Extending a lower bound as orbitals are added: 6 electrons in 5 orbitals of fulminic acid with its N–C–H angle at 115°

Fulminic acid (CHNO, SMILES C#[N+][O-]), with its N–C–H angle set to 115°. It lies in the xy plane. Bond lengths in Å: C–N 1.15; N–O 1.18. We keep 6 electrons in 5 localized RHF/6-31G orbitals, and freeze the other 16. Filled in the mean field: 1 = πz(C–N), 2 = π(N–O), 3 = sp(C) − p(N). Empty: 4 = π*(C–N–O), 5 = πz*(C–N).

Let a_p and b_p remove an up and a down electron from orbital p, and E_pq = a_p†a_q + b_p†b_q. Then H = Σ h_pq E_pq + ½ Σ (pq|rs) (E_pq E_rs − δ_qr E_ps) is defined by these rounded integrals, with h_pq = h_qp and (pq|rs) = (qp|rs) = (rs|pq). Any others are set to zero. That can drop small repulsion integrals, apart from their mean field, which we add to h. With that and the rounding, this H is only a model of the active space. Energies are in millihartree.
h11 = −2762, h22 = −2480, h33 = −2501, h44 = −2330, h55 = −2259, h15 = 205, h23 = 208, h24 = 164, h34 = −193
(11|11) = 561, (11|22) = 355, (11|33) = 451, (11|44) = 487, (11|55) = 517, (22|22) = 632, (22|33) = 294, (22|44) = 451, (22|55) = 353, (33|33) = 526, (33|44) = 464, (33|55) = 468, (44|44) = 540, (44|55) = 475, (55|55) = 525
(12|12) = 5, (13|13) = 23, (14|14) = 16, (15|15) = 147, (23|23) = 24, (24|24) = 120, (25|25) = 6, (34|34) = 126, (35|35) = 35, (45|45) = 19
(11|15) = −78, (11|23) = −39, (11|24) = −83, (11|34) = 47, (22|15) = −84, (22|23) = −5, (22|24) = 124, (22|34) = 93, (33|15) = 26, (33|23) = −2, (33|24) = −88, (33|34) = −56, (44|15) = −68, (44|23) = −29, (44|24) = −44, (44|34) = 50, (55|15) = −15, (55|23) = −17, (55|24) = −63, (55|34) = 4
(12|13) = −3, (12|14) = −8, (12|25) = −2, (12|35) = 6, (12|45) = 4, (13|14) = 2, (13|25) = 7, (13|35) = 13, (13|45) = −17, (14|25) = 4, (14|35) = −14, (14|45) = −5, (15|23) = 38, (15|24) = 9, (15|34) = −99, (23|24) = 28, (23|34) = −45, (24|34) = 6, (25|35) = 2, (25|45) = −6, (35|45) = −8

We have numbered the empty orbitals roughly in order of falling occupation, from a preliminary diagonalization of the whole active space. We begin with orbitals 1 to 4, dropping every term of H that has another, and then bring back orbital 5. H, E₀, the operators and the sums over orbitals always refer to the orbitals kept so far.

E₀ is the lowest energy of this finite-basis H for 6 electrons with total spin 0. ⟨H⟩ is linear in the moments γ_pq = ⟨E_pq⟩ and Γ(pq|rs) = ⟨E_pq E_rs⟩ − δ_qr γ_ps, the spin-free one- and two-electron reduced density matrices (RDMs). As H is real, we can take the state to be real, with γ_pq = γ_qp and Γ(pq|rs) = Γ(rs|pq) = Γ(qp|sr). Minimizing ⟨H⟩ over all values of the moments that meet a chosen set of necessary conditions is a semidefinite program, and gives a lower bound (the variational 2-RDM method, or bootstrap).

Our operators are the excitations E_pq, the triplet excitations M_pq = √6 b_p†a_q, the singlet pairs S_pq = b_q a_p + b_p a_q, the triplet pairs T_pq = √6 a_q a_p, the hole pairs S† and T†, and c_p = √2 a_p and c†. The square roots only clear fractions. Averaging a state over all directions of its spin leaves γ and Γ unchanged, so we always do so, for trial states too. Then γ and Γ determine the averages of our operators' products. Normal ordering gives
⟨E_pq†E_rs⟩ = δ_pr γ_qs + Γ(qp|rs)
⟨M_pq†M_rs⟩ = 3δ_pr γ_qs − Γ(qp|rs) − 2Γ(qs|rp)
⟨T_pq†T_rs⟩ = Γ(pr|qs) − Γ(ps|qr)
For holes, add 2δ_pq w_rs + 2δ_rs w_pq − δ_ps w_rq − δ_rq w_ps to each Γ(pq|rs), where w = δ − γ.

The N-representability conditions that we impose are:
- Sum rules, two for the number of electrons and one for the total spin: Σ γ_pp = 6, Σ_r Γ(pq|rr) = 5γ_pq and Σ_r Γ(pr|rq) = −γ_pq.
- Box bounds: 0 ≤ γ_pp ≤ 2, 0 ≤ Γ(pp|qq) ≤ 4, and any other γ is within ±1 and Γ within ±2.
- ⟨A†A⟩ ≥ 0 for each single operator A above.
- The square O†O has ⟨O†O⟩ ≥ 0 for every real combination O of the operators in a chosen basis, so that their moment matrix ⟨A†B⟩ is positive semidefinite. It has a block for each type of operator, and the constant 1 counts as type E. Complete blocks give the P (S, T), Q (S†, T†) and G (E, M) conditions. With only two holes, as at the start, Q alone would already be exact.

This H is small enough to diagonalize, so we do that first. To make a trial state, we take the main kets of the exact lowest state, and optimize and round their amplitudes. This trial state, which we don't normalize, gives an upper bound. In its kets, pq creates the singlet pair a_p†b_q† + a_q†b_p†, and pp creates a_p†b_p†.
ψ = 200|11 22 33⟩ − 26|11 22 44⟩ − 21|11 33 44⟩ + 6|11 23 44⟩ + 4|11 22 34⟩ − 3|11 24 33⟩ − 3|22 33 44⟩
Its energy is U ≈ −9500.497, and its correlation energy, counted from its first ket, is 29. The orbitals hold 2.00, 1.98, 1.96 and 0.06 electrons. By the gap we mean U minus the lower bound, and by a gain or loss a rise or fall of the lower bound. We also solve with complete blocks beforehand, and use that bound and E₀ to judge our progress and decide when to stop.

We start with an empty basis. The bound is then −12741.

At each step we look for single operators or small groups that would rule out the current minimizer, and shortlist them, mainly by cheap estimates that use ψ. We try each candidate by solving again, and keep the one that raises the bound most per operator. Those that we show or work through are picked afterwards: the winner, and a sample that favours large gains and violations. Choices are made before rounding, and ties or very near ties are broken arbitrarily. Gains, losses and computed bounds follow from the rounded gaps, so a very small gain or loss shows as zero. Moments, matrix entries, weights and other diagnostics are each rounded from unrounded values, so they can disagree in the last digits, or show as zero when small. Numbers are computed in floating point unless they are called proved. Proved bounds are rounded outwards, and the windows between them come from the printed numbers, as do percentages. By the minimizer we mean the optimal moments, taken near their analytic centre if they aren't unique.

In tables, O combines the new operators, and perhaps some already in the basis, so that its square has a negative average at the minimizer.

Steps 1 to 5, showing only what we keep:
step | gap | add | O | ⟨O†O⟩ | in ψ | gain
1 | 3241 | M22, M24 | M22 − M24 | −16 | 0.1 | 842
2 | 2399 | M32, M43 | M24 − M32 − 0.7 M43 | −26 | 2.8 | 514
3 | 1885 | M33 | M24 + M33 | −12 | 0.1 | 535
4 | 1350 | M34 | M33 + M34 | −8.2 | 0.08 | 392
5 | 958 | M23 | M23 − M32 | −12 | 0.3 | 360

The dual solution is a certificate: it writes ⟨H⟩ as the bound plus nonnegative terms, such as weighted squares. A term's slack is its value in ψ, so the slacks add up to the gap and show where the bound, or ψ, falls short. In a tight certificate, an operator's square can therefore have a large weight only if the operator nearly annihilates ψ. A certificate's split into squares isn't unique, so squares that we quote in different places can come from different splits.

Step 6. The gap is 598. We try 22 candidates, and show 8.
The off-diagonal moments that lower the minimizer's energy most, relative to ψ, are Γ(11|24) = 2 (−0.05 in ψ; coefficient −166 in ⟨H⟩, counting every term with this moment), Γ(24|24) = −2 (−0.20 in ψ; coefficient 120 in ⟨H⟩) and Γ(34|44) = −2 (0.00 in ψ; coefficient 100 in ⟨H⟩).
add | O | ⟨O†O⟩ | in ψ | gain
E24, E42 | E24 + 0.7 E42 | −1.8 | 0.69 | 162
M11 | M11 + M24 | −11 | 0.1 | 148
M12, M31 | M12 + M31 | −12 | 0.1 | 12
M42 | M24 − 0.7 M42 | −5.5 | 2.1 | 198
M44 | M34 − M44 | −12 | 0.1 | 148
S12, S14 | S14 − 0.8 S12 | −4.9 | 1.4 | 95
S22, S44 | S44 + 0.7 S22 | −3.3 | 1.5 | 139
S12†, S14† | S12† − S14† | −8.3 | 0 | 158
We keep M42, which moves an electron from π(N–O) to π*(C–N–O) and flips its spin. The new certificate has M42 in the square of M33 + 0.64 M22 + 0.63 M24 − 0.27 M42 + …, with weight 117, and its cross terms with M42 supply all of the coefficient 120 of Γ(24|24) in ⟨H⟩.

Steps 7 to 14, showing only what we keep:
step | gap | add | O | ⟨O†O⟩ | in ψ | gain
7 | 400 | M11 | M11 + M24 | −11 | 0.1 | 110
8 | 290.1 | T12†, T14† | T12† − T14† | −4.4 | 0 | 136.0
9 | 154.1 | S11†, S33† | S11† + S33† | −8.0 | 0.08 | 46.0
10 | 108.1 | S44† | S11† + 0.7 S44† | −3.9 | 1.8 | 37.7
11 | 70.4 | S24† | S11† − S24† | −8.0 | <0.01 | 36.1
12 | 34.3 | S22† | S11† + S22† | −8.0 | 0.06 | 14.3
13 | 20.02 | S23† | S11† − S23† | −8.0 | <0.01 | 11.99
14 | 8.03 | S34† | S11† + S34† | −8.0 | <0.01 | 8.00

With 18 operators added, the gap is 0.025. We stop here, and accept this gap against the 0.025 that complete blocks would leave. We try removing each operator in turn, and drop M22, M32, T12† and T14†, which add little. The gap is then 0.025.

The sum-of-squares certificate for the conditions that we chose, rounded to rational numbers and verified in exact arithmetic, proves E₀ ≥ −9500.522.

With the trial state, we have proved −9500.522 ≤ E₀ ≤ −9500.496, a window of 0.026, or 0.090% of ψ's correlation energy. Our earlier diagonalization gave E₀ ≈ −9500.5215, so the lower bound is off by 0.0005 and the upper by 0.0255.

Now bring back orbital 5, πz*(C–N). That can lower E₀, so the last lower bound need not hold.

As before, we first diagonalize H, solve with complete blocks, and make a trial state:
ψ = 100|11 22 33⟩ − 12|11 22 44⟩ − 12|22 33 55⟩ − 10|11 33 44⟩ + 8|15 22 34⟩ + 4|11 22 34⟩ − 4|11 22 55⟩ + 3|11 23 44⟩ + 3|14 22 35⟩ + 3|15 22 33⟩ + 3|22 44 55⟩ − 2|15 22 44⟩ + |15 23 44⟩ + |33 44 55⟩
Its energy is U ≈ −9543.494, and its correlation energy, counted from its first ket, is 72. The orbitals hold 1.95, 1.98, 1.94, 0.07 and 0.05 electrons, each rounded separately.

With the basis that we have, the bound is −12832.

No operator in the basis acts on the new orbital yet. So for as long as box bounds account for over 30% of the gap, we try whole classes of operators that do, and keep the class that gains most per operator if it closes at least a fifth of the gap. The gap is 3289.
Off the diagonal, the energy is lowered most by Γ(15|43) = 2 (−0.05 in ψ; coefficient −198 in ⟨H⟩), Γ(15|34) = 2 (0.25 in ψ; coefficient −198 in ⟨H⟩) and Γ(15|22) = 2 (0.13 in ψ; coefficient −168 in ⟨H⟩).
add | gain
E15, E25, E35, E45 | 155
E15, E25, E35, E45, E51, E52, E53, E54, E55 | 673
E51, E52, E53, E54 | 82
M15, M25, M35, M45 | 774
M15, M25, M35, M45, M51, M52, M53, M54, M55 | 1454
M51, M52, M53, M54 | 481
S15, S25, S35, S45, S55 | 222
S15†, S25†, S35†, S45†, S55† | 1017
T15, T25, T35, T45 | 264
T15†, T25†, T35†, T45† | 170
We keep S15†, S25†, S35†, S45† and S55†.

The gap is 2272.
Slack in each block or other part of the certificate, leaving out any that rounds to zero: box bounds 2175, single operators 15, M 16, S† 66.
Off the diagonal, the energy is lowered most by Γ(15|43) = 2 (−0.05 in ψ; coefficient −198 in ⟨H⟩), Γ(15|34) = 2 (0.25 in ψ; coefficient −198 in ⟨H⟩), Γ(11|24) = 1.98 (−0.01 in ψ; coefficient −166 in ⟨H⟩) and Γ(15|22) = 2 (0.13 in ψ; coefficient −168 in ⟨H⟩).
add | gain
E15, E25, E35, E45 | 166
E15, E25, E35, E45, E51, E52, E53, E54, E55 | 237
E51, E52, E53, E54 | 76
M15, M25, M35, M45 | 587
M15, M25, M35, M45, M51, M52, M53, M54, M55 | 736
M51, M52, M53, M54 | 388
S15, S25, S35, S45, S55 | 48
T15, T25, T35, T45 | 206
T15†, T25†, T35†, T45† | 103
We keep M15, M25, M35 and M45.

We try the classes once more, but the one that gains most per operator would close less than a fifth of the gap, so we leave it out.

Steps 1 to 7, showing only what we keep:
step | gap | add | O | ⟨O†O⟩ | in ψ | gain
1 | 1685 | S13† | S13† + S35† | −3.3 | 0.03 | 418
2 | 1267 | M31 | M25 − 0.9 M31 | −10 | 0.1 | 208
3 | 1059 | E15, E34, E43 | E15 − 0.8 E34 − 0.6 E43 | −5.7 | 0.37 | 559
4 | 500 | E33 | E15 + 0.5 E33 | −0.83 | 1.1 | 125
5 | 375 | E22 | E15 − 0.8 E22 + 0.7 E33 | −3.9 | 0.13 | 93
6 | 282.3 | S12† | S12† + S25† | −3.2 | 0.02 | 67.5
7 | 214.8 | S14† | S14† + S25† | −1.6 | 0.05 | 67.4

Step 8. The gap is 147.4. We try 27 candidates, and show 9.
(a) The minimizer has Γ(15|34) = 0.72 (0.25 in ψ; coefficient −198 in ⟨H⟩), Γ(15|15) = −0.55 (−0.23 in ψ; coefficient 147 in ⟨H⟩), γ11 = 1.75, γ44 = 0.14, γ55 = 0.27, Γ(15|43) = 0.02, Γ(15|51) = 0.03 and Γ(34|43) = −0.02. For O = E34 − 0.5 E15 − 0.5 E51,
⟨O†O⟩ = [γ44 + Γ(34|43)] + 0.25[γ55 + Γ(15|51)] + 0.25[γ11 + Γ(15|51)] − Γ(15|43) − Γ(15|34) + 0.5Γ(15|15) = 0.12 + 0.08 + 0.45 − 0.02 − 0.72 − 0.28 = −0.37, against 0.27 in ψ.
Adding E51 gains 51.4.
(b) The minimizer has Γ(14|53) = −2 (0.00 in ψ; coefficient −28 in ⟨H⟩), Γ(13|54) = 1.99 (0.01 in ψ; coefficient −34 in ⟨H⟩), Γ(11|55) = 0.10 and Γ(33|44) = 0.20. For O = T15 − T34,
⟨O†O⟩ = [Γ(11|55) − Γ(15|51)] + [Γ(33|44) − Γ(34|43)] − 2[Γ(13|54) − Γ(14|53)] = 0.07 + 0.22 − 7.98 = −7.69, against 0.07 in ψ.
Adding T15 and T34 gains 11.6.
Gains from other candidates: E23 → 12.8; E55 → 10.3; M12 → 4.0; M13 → 13.5; M52 → 3.7; M54 → 27.5; T15† and T34† → 12.0.
We keep E51, which moves an electron from πz(C–N) to πz*(C–N). The new certificate has E51 in the square of E15 − 0.87 E34 + 0.34 E51 − 0.32 E43 + …, with weight 126, and its cross terms with E51 supply 86 of the coefficient 147 of Γ(15|15) in ⟨H⟩.

Step 9. The gap is 96.0. We try 27 candidates, and show 10.
Slack by part: box bounds 16, single operators 2, E 11, M 22, S† 45.
Terms with most slack, taking at most one from each block: the square of S33† + 0.82 S15† + 0.75 S55† + 0.74 S44† + … with weight 11 has 28; 6.0(2 − Γ(13|54)) has 12; the square of M15 + 0.76 M23 + 0.18 M34 + 0.16 M33 + … with weight 51 has 11.
(a) The minimizer has Γ(45|45) = −1.64 (0.01 in ψ; coefficient 19 in ⟨H⟩). For A = M45 and B = M54,
⟨A†A⟩ = 3γ55 − 2Γ(44|55) − Γ(45|54) = 0.19
⟨A†B⟩ = −3Γ(45|45) = 4.93, ⟨B†B⟩ = 3γ44 − 2Γ(44|55) − Γ(45|54) = 0.00
So O = A − B has ⟨O†O⟩ = −10, against 0.3 in ψ.
Adding M54 gains 25.9.
(b) The minimizer has Γ(13|54) = 2 (0.01 in ψ; coefficient −34 in ⟨H⟩), γ11 = 1.88, γ44 = 0.14, Γ(13|31) = −1.79 and Γ(45|54) = −0.14. For O = E31 − E54,
⟨O†O⟩ = [γ11 + Γ(13|31)] + [γ44 + Γ(45|54)] − 2Γ(13|54) = 0.09 + 0.00 − 4.00 = −3.91, against 0.12 in ψ.
Adding E31 and E54 gains 11.8, though neither helps alone.
(c) The minimizer has Γ(14|53) = −2.00 (0.00 in ψ; coefficient −28 in ⟨H⟩), γ33 = 1.88, γ55 = 0.21, Γ(11|33) = 3.59 and Γ(44|55) = 0.29. For O = M13 − M45,
⟨O†O⟩ = [3γ33 − 2Γ(11|33) − Γ(13|31)] + [3γ55 − 2Γ(44|55) − Γ(45|54)] + 2[Γ(13|54) + 2Γ(14|53)] = 0.25 + 0.19 − 4.00 = −3.56, against 0.23 in ψ.
Adding M13 gains 15.4.
Gains from other candidates: E24 → 3.8; E32 → 12.8; E42 → 2.8; M22 → 2.7; T15 and T34 → 11.5; T15† and T23† → 4.0; T15† and T34† → 12.0.
We keep M54, which moves an electron from π*(C–N–O) to πz*(C–N) and flips its spin. Since M54 takes an electron from the nearly empty π*(C–N–O), it nearly annihilates ψ, and its square averages to only 0.17 there. The new certificate has M54 in the square of M54 − 0.48 M31 − 0.32 M45 + 0.08 M25 + …, with weight 6.2, and its cross terms with M54 supply 12 of the coefficient 19 of Γ(45|45) in ⟨H⟩.

Step 10. The gap is 70.1. We try 26 candidates, and show 11.
Slack by part: box bounds 4, single operators 2, E 13, M 26, S† 25.
Terms with most slack: the square of M15 + 0.77 M23 + 0.24 M33 + 0.18 M34 + … with weight 49 has 13; the square of S15† + 0.37 S33† + 0.25 S55† + 0.25 S11† + … with weight 79 has 11.
(a) The minimizer has Γ(15|44) = 0.71 (0.02 in ψ; coefficient −136 in ⟨H⟩), γ44 = 0.20, γ55 = 0.24, Γ(15|51) = −0.07 and Γ(44|44) = 0.13. For O = E15 − 0.9 E44,
⟨O†O⟩ = [γ55 + Γ(15|51)] + 0.81[γ44 + Γ(44|44)] − 1.8Γ(15|44) = 0.17 + 0.27 − 1.28 = −0.84, against 0.14 in ψ.
Adding E44 gains 18.8.
(b) The minimizer has Γ(12|53) = 2 (0.00 in ψ; coefficient 12 in ⟨H⟩) and Γ(13|52) = −1.97 (0.00 in ψ; coefficient 14 in ⟨H⟩). For A = T15† and B = T23†,
⟨A†A⟩ = 6 − 3γ11 − 3γ55 + Γ(11|55) − Γ(15|51) = 0
⟨A†B⟩ = Γ(12|53) − Γ(13|52) = 3.97, ⟨B†B⟩ = 6 − 3γ22 − 3γ33 + Γ(22|33) − Γ(23|32) = 0.31
So O = A − B has ⟨O†O⟩ = −7.6, against 0.01 in ψ.
Adding T15† and T23† gains 4.0.
(c) The minimizer has Γ(12|53) = 2 (0.00 in ψ; coefficient 12 in ⟨H⟩), γ33 = 1.84, Γ(11|33) = 3.49, Γ(13|31) = −1.74, Γ(13|52) = −1.97, Γ(22|55) = 0.25 and Γ(25|52) = −0.06. For O = M13 + M25,
⟨O†O⟩ = [3γ33 − 2Γ(11|33) − Γ(13|31)] + [3γ55 − 2Γ(22|55) − Γ(25|52)] − 2[2Γ(12|53) + Γ(13|52)] = 0.28 + 0.28 − 4.06 = −3.50, against 0.10 in ψ.
Adding M13 gains 5.0.
Gains from other candidates: the constant → 11.5; E23 → 17.9; E32 → 16.3; M14 → 11.5; M22 → 5.3; M41 → 11.6; M51 → 2.7; T15 and T23 → 2.6.
We keep E44, which counts the electrons in π*(C–N–O).

Step 11. The gap is 51.3. We try 25 candidates, and show 13.
Slack by part: box bounds 4, single operators 2, E 7, M 21, S† 17.
Terms with most slack: the square of M15 + 0.99 M23 − 0.39 M33 + 0.19 M42 + … with weight 33 has 12; the square of S33† + 0.67 S11† + 0.62 S22† + 0.57 S15† + … with weight 26 has 6.
(a) The minimizer has Γ(35|54) = −0.243 (0.00 in ψ; coefficient −16 in ⟨H⟩), Γ(55|55) = 0.178 (0.03 in ψ), γ44 = 0.14, γ55 = 0.178, Γ(33|44) = 0.07, Γ(34|43) = −0.01 and Γ(34|55) = 0.23. For O = M55 − 0.6 M34,
⟨O†O⟩ = [3γ55 − 3Γ(55|55)] + 0.36[3γ44 − 2Γ(33|44) − Γ(34|43)] + 1.2[Γ(34|55) + 2Γ(35|54)] = 0.00 + 0.10 − 0.31 = −0.21, against 0.11 in ψ.
Adding M55 gains 2.4.
(b) The minimizer has Γ(15|24) = −1.77 (0.00 in ψ; coefficient 18 in ⟨H⟩), γ11 = 1.89, Γ(11|44) = 0.20, Γ(14|25) = 1.41, Γ(14|41) = −0.09, Γ(22|55) = 0.20 and Γ(25|52) = −0.07. For O = M25 − 0.4 M41,
⟨O†O⟩ = [3γ55 − 2Γ(22|55) − Γ(25|52)] + 0.16[3γ11 − 2Γ(11|44) − Γ(14|41)] + 0.8[Γ(14|25) + 2Γ(15|24)] = 0.20 + 0.86 − 1.70 = −0.64, against 0.91 in ψ.
Adding M41 gains 12.0.
(c) The minimizer has Γ(15|32) = −0.15 (0.00 in ψ; coefficient 76 in ⟨H⟩), Γ(15|23) = −0.25 (0.00 in ψ; coefficient 76 in ⟨H⟩), γ33 = 1.88, Γ(15|15) = −0.30, Γ(15|51) = −0.05 and Γ(23|32) = −1.87. For O = E23 + 0.8 E15 + 0.2 E51,
⟨O†O⟩ = [γ33 + Γ(23|32)] + 0.64[γ55 + Γ(15|51)] + 0.04[γ11 + Γ(15|51)] + 1.6Γ(15|32) + 0.4Γ(15|23) + 0.32Γ(15|15) = 0.01 + 0.08 + 0.07 − 0.24 − 0.10 − 0.10 = −0.28, against 0.060 in ψ.
Adding E23 gains 10.2.
Gains from other candidates: E24 → 9.8; E32 → 11.6; M12 → 5.0; M13 → 4.2; M44 → 2.0; M51 → 4.6; M53 → 1.9; T12 and T45 → 4.7; T12† and T45† → 6.9; T15† and T23† → 4.0.
We keep M41, which moves an electron from πz(C–N) to π*(C–N–O) and flips its spin.

Step 12. The gap is 39.3. We try 24 candidates, and show 7.
Off the diagonal, the energy is lowered most by Γ(13|52) = −1.99 (0.00 in ψ; coefficient 14 in ⟨H⟩), γ24 = −0.06 (0.00 in ψ; coefficient 328 in ⟨H⟩), Γ(22|24) = −0.07 (0.00 in ψ; coefficient 248 in ⟨H⟩) and Γ(24|24) = −0.32 (−0.19 in ψ; coefficient 120 in ⟨H⟩).
add | O | ⟨O†O⟩ | in ψ | gain
E23 | E23 + 0.7 E15 | −0.17 | 0.049 | 6.8
E55 | E34 − 0.5 E55 + 0.2 E43 − 0.2 E51 | −0.10 | 0.067 | 5.4
M12 | M12 − M35 | −3.5 | 0.20 | 4.4
M32 | M23 + 0.9 M32 + 0.8 M15 | −0.31 | 0.12 | 3.6
S14, S45 | S45 − 0.8 S14 | −0.10 | 0.040 | 0.2
T15, T23 | T15 − 0.5 T23 | −2.5 | 1.5 | 3.1
T15†, T23† | T15† − T23† | −7.9 | 0.01 | 4.0
We keep E23, which moves an electron from sp(C) − p(N) to π(N–O). Since E23 puts an electron into the nearly full π(N–O), it nearly annihilates ψ, and its square averages to only 0.023 there. The new certificate has E23 in the square of E23 − 0.88 E34 + 0.36 E15 − 0.23 E43 + …, with weight 68, and its cross terms with E23 supply 49 of the coefficient 76 of Γ(15|32) in ⟨H⟩.

Step 13. The gap is 32.5. We try 23 candidates, and show 7.
add | O | ⟨O†O⟩ | in ψ | gain
E55 | E15 + 0.7 E55 − 0.5 E44 − 0.2 E43 + 0.2 E51 | −0.14 | 0.083 | 6.0
M13 | M13 + M25 | −3.8 | 0.10 | 5.0
M14 | M14 + M45 | −0.64 | 0.16 | 2.6
M44 | M44 + 0.8 M15 | −0.35 | 0.11 | 4.9
M53 | M35 + 0.7 M54 − 0.5 M25 + 0.2 M41 − 0.1 M53 | −0.064 | 0.18 | 0.8
T15, T23 | T15 − 0.5 T23 | −2.5 | 1.5 | 3.3
T15†, T23† | T15† − T23† | −7.9 | 0.01 | 4.0
We keep E55, which counts the electrons in πz*(C–N). The new certificate has E55 in the square of E15 − 0.99 E34 − 0.29 E43 + 0.24 E55 + …, with weight 95.

Step 14. The gap is 26.52. We try 22 candidates, and show 8.
Slack by part: box bounds 4.0, single operators 2.5, E 4.4, M 7.0, S† 8.6.
Terms with most slack: 2.0(2 + Γ(13|52)) has 4.0; the square of S33† + 0.82 S11† − 0.38 S15† + 0.38 S22† + … with weight 33 has 3.2; the square of E15 − 0.91 E34 + 0.29 E23 − 0.29 E43 + … with weight 144 has 2.9.
add | O | ⟨O†O⟩ | in ψ | gain
E13, E25 | E13 + E25 | −3.9 | 0.05 | 3.91
E24 | E24 + 0.7 E15 + 0.3 E51 | −0.32 | 0.12 | 4.07
M12 | M12 − M35 | −3.7 | 0.20 | 5.31
M13 | M13 + M25 | −3.7 | 0.10 | 5.25
M32 | M23 + 0.9 M32 + 0.7 M33 | −0.16 | 0.094 | 2.16
M51 | M15 − 0.8 M24 + 0.2 M42 − 0.2 M51 | −0.22 | 0.14 | 2.19
T15, T23 | T15 − 0.5 T23 | −2.5 | 1.5 | 3.44
T15†, T23† | T15† − T23† | −7.9 | 0.01 | 4.00
We keep M12, which moves an electron from π(N–O) to πz(C–N) and flips its spin.

Step 15. The gap is 21.21. We try 24 candidates, and show 7.
add | O | ⟨O†O⟩ | in ψ | gain
E24 | E24 + 0.7 E15 + 0.3 E51 | −0.25 | 0.12 | 3.49
E32 | E15 + 0.8 E32 + 0.8 E34 | −0.048 | 0.061 | 1.46
E42 | E15 + 0.6 E34 + 0.3 E42 | −0.11 | 0.18 | 3.07
M14 | M45 + 0.9 M14 | −0.57 | 0.15 | 0.81
M32 | M23 + 0.6 M32 | −0.082 | 0.033 | 1.92
M51 | M15 − 0.7 M24 + 0.2 M42 − 0.2 M51 | −0.16 | 0.15 | 2.07
T14, T25, T35 | T14 − 0.9 T35 − 0.7 T25 | −0.27 | 0.17 | 1.01
We keep E24, which moves an electron from π*(C–N–O) to π(N–O).

With 26 operators added, the gap is 17.72. We stop here to keep the program small. We try removing each operator in turn, but drop none.

The sum-of-squares certificate for the conditions that we chose, rounded to rational numbers and verified in exact arithmetic, proves E₀ ≥ −9561.22. These are some of its main squares:
weight | operator | slack
252 | E15 − 0.35 E34 + 0.2 E51 − 0.19 E43 + … | 2.0
113 | E34 − 0.49 E23 − 0.19 E24 − 0.16 E51 + … | 2.0
94 | M24 − 0.27 M23 − 0.2 M11 − 0.12 M42 + … | 0.9
87 | S33† − 0.3 S23† + 0.14 S44† + 0.1 S55† + … | 1.3
70 | S11† + 0.17 S23† + 0.16 S55† − 0.09 S15† + … | 1.0
To see why E15 and E43 go together, note that E15|15 22 34⟩ = 2 E43|11 22 33⟩ and E15|14 22 35⟩ = −E43|11 22 33⟩. In ψ, |15 22 34⟩, |14 22 35⟩ and |11 22 33⟩ have amplitudes 8, 3 and 100, so they cancel in E15 − 0.13 E43. Its square averages to 0.034 in ψ, against 0.066 for E15 alone.
Note that E34|15 22 34⟩ = 2 E51|11 22 33⟩ and E34|14 22 35⟩ = −E51|11 22 33⟩. In ψ, |15 22 34⟩, |14 22 35⟩ and |11 22 33⟩ have amplitudes 8, 3 and 100, so they cancel in E34 − 0.13 E51. Its square averages to 0.039 in ψ, against 0.070 for E34 alone.
Note that M24|11 33 44⟩ = −M42|11 22 33⟩. These kets have amplitudes −10 and 100 in ψ, so they cancel in M24 − 0.1 M42. Its square averages to 0.0070 in ψ, against 0.063 for M24 alone.

With the trial state, we have proved −9561.22 ≤ E₀ ≤ −9543.49, a window of 17.73, or 25% of ψ's correlation energy. Our earlier diagonalization gave E₀ ≈ −9544.37, so the lower bound is off by 16.85 and the upper by 0.88.

Here is a summary, with the gaps that complete blocks would leave, alone and with the T1 and T2 conditions (⟨O†O + OO†⟩ ≥ 0 for every cubic O):
orbitals | operators kept | gap | with P, Q and G | with T1 and T2 too
4 | 14 | 0.025 | 0.025 | 0.025
5 | 40 | 17.72 | 4.74 | 1.114